Certifying the spin gap of a C₁₆H₁₄ hydrocarbon with two hexagons in the Hubbard model

The molecule is C₁₆H₁₄, with the SMILES C=CC(=Cc1ccccc1)c1ccccc1. Its 16 carbons, numbered in that order, have one π orbital each, and the 17 bonds are 1–2–…–10, 11–12–13–14–15–16, 3–11, 5–10 and 11–16. The Hamiltonian is H = −t Σ hᵢⱼ + U Σ nᵢ↑nᵢ↓, where hᵢⱼ = Σσ (c†ᵢσ cⱼσ + h.c.) hops along a bond. Here t = 1 and U = 2, so energies are in units of t.

For 16 π electrons in this finite lattice model, E(M) is the lowest energy with Sᶻ = M, that is, with total spin at least M. Is the ground state a singlet, and by what margin?

Bounds are rounded outwards (lower ones down, upper ones up). Gaps and percentages come from the rounded numbers.

The Hückel levels are ±2.287, ±2.071, ±1.685, ±1.213, ±1 (three times) and ±0.413, so 16 free electrons close a shell below a gap of 0.826. Atoms 1, 3, 5, 7, 9, 12, 14 and 16 form one sublattice, against eight in the other, so Lieb's theorem gives S = 0, but not the size of the gap.

Free electrons have −21.34 at M = 0 and −20.51 at M = 1. With the interaction, matrix-product states of bond dimension 200 give E(0) ≤ −14.471 and E(1) ≤ −13.869.

The trial states suggest Δ = E(1) − E(0) ≈ 0.602, but a positive lower bound on Δ needs a lower bound on E(1) above −14.471. We minimize ⟨H⟩ over moments for which ⟨A†B⟩ is a positive semidefinite matrix, and verify the dual solution in interval arithmetic. The sector enters as ⟨A†Z⟩ = 0 for Z = Σnᵢ − 16 and, for M = 1, the total Sᶻ − 1. Moments are averaged over particle–hole conjugation and the four permutations of the atoms that preserve H. Rung 0 draws A and B from 1, cᵢσ, nᵢ, nᵢ↑nᵢ↓, cᵢ↑cᵢ↓ and the spins Sᵢ, and each later rung adds a family, all together with adjoints, spin-rotated images and i ↔ j.

rung | added | moments | seconds | E(0) ≥ | E(1) ≥ | Δ ≥ | Δ ≤
0 | – | 338 and 596 | 0.5 | −21.339 | −20.512 | −6.041 | 7.470
1 | nᵢ↓cᵢ↑ on the 16 atoms | 440 and 808 | 0.7 | −15.088 | −14.619 | −0.148 | 1.219
2 | Sᶻᵢcⱼ↑ + S⁻ᵢcⱼ↓ on the 17 bonds | 801 and 1573 | 3.2 | −14.749 | −14.217 | 0.254 | 0.880
3 | Sᶻᵢcₖ↑ + S⁻ᵢcₖ↓ on the 21 pairs i, k two bonds apart | 1554 and 3140 | 19 | −14.647 | −14.132 | 0.339 | 0.778
4 | c†ᵢσ cⱼσ′ and cᵢσ cⱼσ′ on the 17 bonds | 1992 and 4125 | 36 | −14.641 | −14.121 | 0.350 | 0.772

Rung 2 is the first to prove Δ > 0, and the last bracket is 70% as wide as the expected gap. So the ground state is a singlet, and these bounds put every other spin at least 0.350 higher. The differences of each rung's two lower bounds, 0.469, 0.532, 0.515 and 0.520 from rung 1 on, are only estimates. At rung 2, a rotation-invariant mixture with only ⟨S²⟩ ≥ 2 has 801 moments and gives E(1) ≥ −14.749, a loss of 0.532.

Some uncertified moments at rung 4, beside the symmetry-averaged trial states', are:

moment | M = 0, optimum | M = 0, trial | M = 1, optimum | M = 1, trial
⟨Sᶻ₁⟩ | 0.000 | 0.000 | 0.222 | 0.267
⟨Sᶻ₂⟩ | 0.000 | 0.000 | 0.009 | −0.006
⟨Sᶻ₃⟩ | 0.000 | 0.000 | 0.116 | 0.146
⟨Sᶻ₄⟩ | 0.000 | 0.000 | 0.221 | 0.267
⟨Sᶻ₅⟩ | 0.000 | 0.000 | 0.001 | −0.016
⟨Sᶻ₆⟩ | 0.000 | 0.000 | 0.086 | 0.094
⟨Sᶻ₇⟩ | 0.000 | 0.000 | −0.007 | −0.031
⟨Sᶻ₈⟩ | 0.000 | 0.000 | 0.090 | 0.099
⟨h₁₂⟩ | 1.601 | 1.629 | 1.285 | 1.237
⟨h₂₃⟩ | 0.848 | 0.816 | 1.100 | 1.174
⟨h₃₄⟩ | 1.348 | 1.402 | 0.829 | 0.672
⟨h₃,₁₁⟩ | 0.778 | 0.741 | 0.897 | 0.888
⟨h₄₅⟩ | 0.887 | 0.838 | 1.077 | 1.106
⟨h₅₆⟩ | 1.122 | 1.147 | 1.012 | 1.008
⟨h₆₇⟩ | 1.290 | 1.288 | 1.296 | 1.325
⟨h₇₈⟩ | 1.228 | 1.244 | 1.182 | 1.193

For other values of U the first rungs give these lower bounds on Δ.

U | E(0) ≤ | E(1) ≤ | difference | rung 1 | rung 2
1 | −17.619 | −16.911 | 0.708 | 0.441 | 0.581
4 | −9.879 | −9.475 | 0.404 | −1.061 | −0.342
8 | −5.559 | −5.361 | 0.198 | −1.346 | −0.607
16 | −2.883 | −2.786 | 0.097 | −0.898 | −0.409